The best order of 7 unequal line charges in a linear harmonic trap

7 classical particles move on the x axis: 5 of kind A (charge q = 1, trap energy 0.5x² − 0.2x), 1 of kind B (charge q = 2, trap energy x² − 0.2x) and 1 of kind C (charge q = 4, trap energy 2x² − 2x). A pair at distance r adds −qq′ ln r. Find the order in the ground state, and enclose its energy E₀.

Bounds, including the cost of other orders, are rounded outwards (lower ones down, upper ones up), and the closest rival's energy down and its slack up. Percentages come from the printed bounds.

In a fixed order each pair energy is convex in x′ − x, so it lies above its tangent at trial positions, a constant force qq′/r. The particles then decouple. With G the net force on one from the others and the linear term, minimizing kx²/2 − Gx, where k = q, gives E ≥ E_trial − Σ (kx − G)²/(2k) for that whole order. Take BAAAAAC at −2.94, −1.8, −1.05, −0.35, 0.35, 1.09, 2.71. For each later particle, a row gives the distance, the pair energy and the force on that particle.
B₁ | 1.14, −0.2621, 1.7544 | 1.89, −1.2732, 1.0582 | 2.59, −1.9033, 0.7722 | 3.29, −2.3818, 0.6079 | 4.03, −2.7875, 0.4963 | 5.65, −13.8532, 1.4159
A₂ | 0.75, 0.2877, 1.3333 | 1.45, −0.3716, 0.6897 | 2.15, −0.7655, 0.4651 | 2.89, −1.0613, 0.346 | 4.51, −6.0252, 0.8869
A₃ | 0.7, 0.3567, 1.4286 | 1.4, −0.3365, 0.7143 | 2.14, −0.7608, 0.4673 | 3.76, −5.2977, 1.0638
A₄ | 0.7, 0.3567, 1.4286 | 1.44, −0.3646, 0.6944 | 3.06, −4.4737, 1.3072
A₅ | 0.74, 0.3011, 1.3514 | 2.36, −3.4346, 1.6949
A₆ | 1.62, −1.9297, 2.4691
particle | G | kx | slack
B₁ | −5.9049 | −5.88 | 0.000155
A₂ | −1.7666 | −1.8 | 0.000558
A₃ | −1.0825 | −1.05 | 0.000528
A₄ | −0.3397 | −0.35 | 5.30×10⁻⁵
A₅ | 0.3696 | 0.35 | 0.000192
A₆ | 1.0863 | 1.09 | 6.85×10⁻⁶
C₇ | 10.8378 | 10.84 | 6.05×10⁻⁷
The rows' pair energies sum to −22.4611 − 7.9359 − 6.0383 − 4.4816 − 3.1335 − 1.9297, and the trap adds 21.7396. The minimum for BAAAAAC is therefore in [−24.2420, −24.2404].

trial for BAAAAAC | lower | upper | gap/(Σ_pairs qq′)
equal spacing 0.9 from −3, matched to the equilibrium | −31.0 | −22.7 | 17%
equilibrium rounded to 0.1 | −24.39 | −24.21 | 0.38%
equilibrium rounded to 0.01 | −24.2420 | −24.2404 | 0.0033%
equilibrium rounded to 0.001 | −24.2406486 | −24.2406400 | 1.8×10⁻⁵%
Here Σ_pairs qq′ = 48.

The closest rival, ABAAAAC, taken at −3.36, −2.13, −1.08, −0.36, 0.35, 1.09, 2.71, has the unbalanced forces 0.009, −0.029, 0.019, 0.011, −0.013, −0.011, −0.006, so it can't go below its energy less its slack, −24.2256 − 0.0007 = −24.2263. Certifying all 42 orders at their equilibria, in interval arithmetic, took 0.06 s. The table has the lowest 14 and the highest two.
rank | order | spacings | E, at least
1 | BAAAAAC | 1.15, 0.74, 0.71, 0.70, 0.74, 1.62 | −24.2406418
2 | ABAAAAC | 1.22, 1.06, 0.72, 0.71, 0.74, 1.62 | −24.2257
3 | AABAAAC | 0.92, 1.07, 1.02, 0.72, 0.74, 1.63 | −24.1506
4 | AAABAAC | 0.90, 0.79, 1.00, 1.01, 0.76, 1.63 | −24.043
5 | AAAABAC | 0.90, 0.78, 0.73, 0.97, 1.06, 1.66 | −23.904
6 | BAAAACA | 1.15, 0.75, 0.72, 0.74, 1.57, 1.74 | −23.890
7 | ABAAACA | 1.23, 1.07, 0.73, 0.74, 1.57, 1.74 | −23.872
8 | AABAACA | 0.92, 1.08, 1.03, 0.76, 1.58, 1.74 | −23.791
9 | AAAAABC | 0.90, 0.77, 0.72, 0.71, 0.98, 2.00 | −23.712
10 | AAABACA | 0.91, 0.79, 1.01, 1.06, 1.60, 1.74 | −23.671
11 | AAAABCA | 0.90, 0.78, 0.74, 1.00, 1.94, 1.75 | −23.498
12 | BAAACAA | 1.17, 0.77, 0.76, 1.55, 1.54, 0.94 | −23.345
13 | ABAACAA | 1.24, 1.09, 0.77, 1.56, 1.55, 0.94 | −23.321
14 | AABACAA | 0.92, 1.09, 1.08, 1.58, 1.55, 0.94 | −23.23
41 | CAAAABA | 1.42, 0.70, 0.68, 0.69, 0.99, 1.25 | −17.72
42 | CAAAAAB | 1.42, 0.70, 0.67, 0.68, 0.72, 1.08 | −17.42
The first equilibrium's energy is at most −24.2406417. So −24.2406418 ≤ E₀ ≤ −24.2406417, and the ground state is BAAAAAC. Any other order costs at least 0.014 more, about 0.029% of Σ_pairs qq′.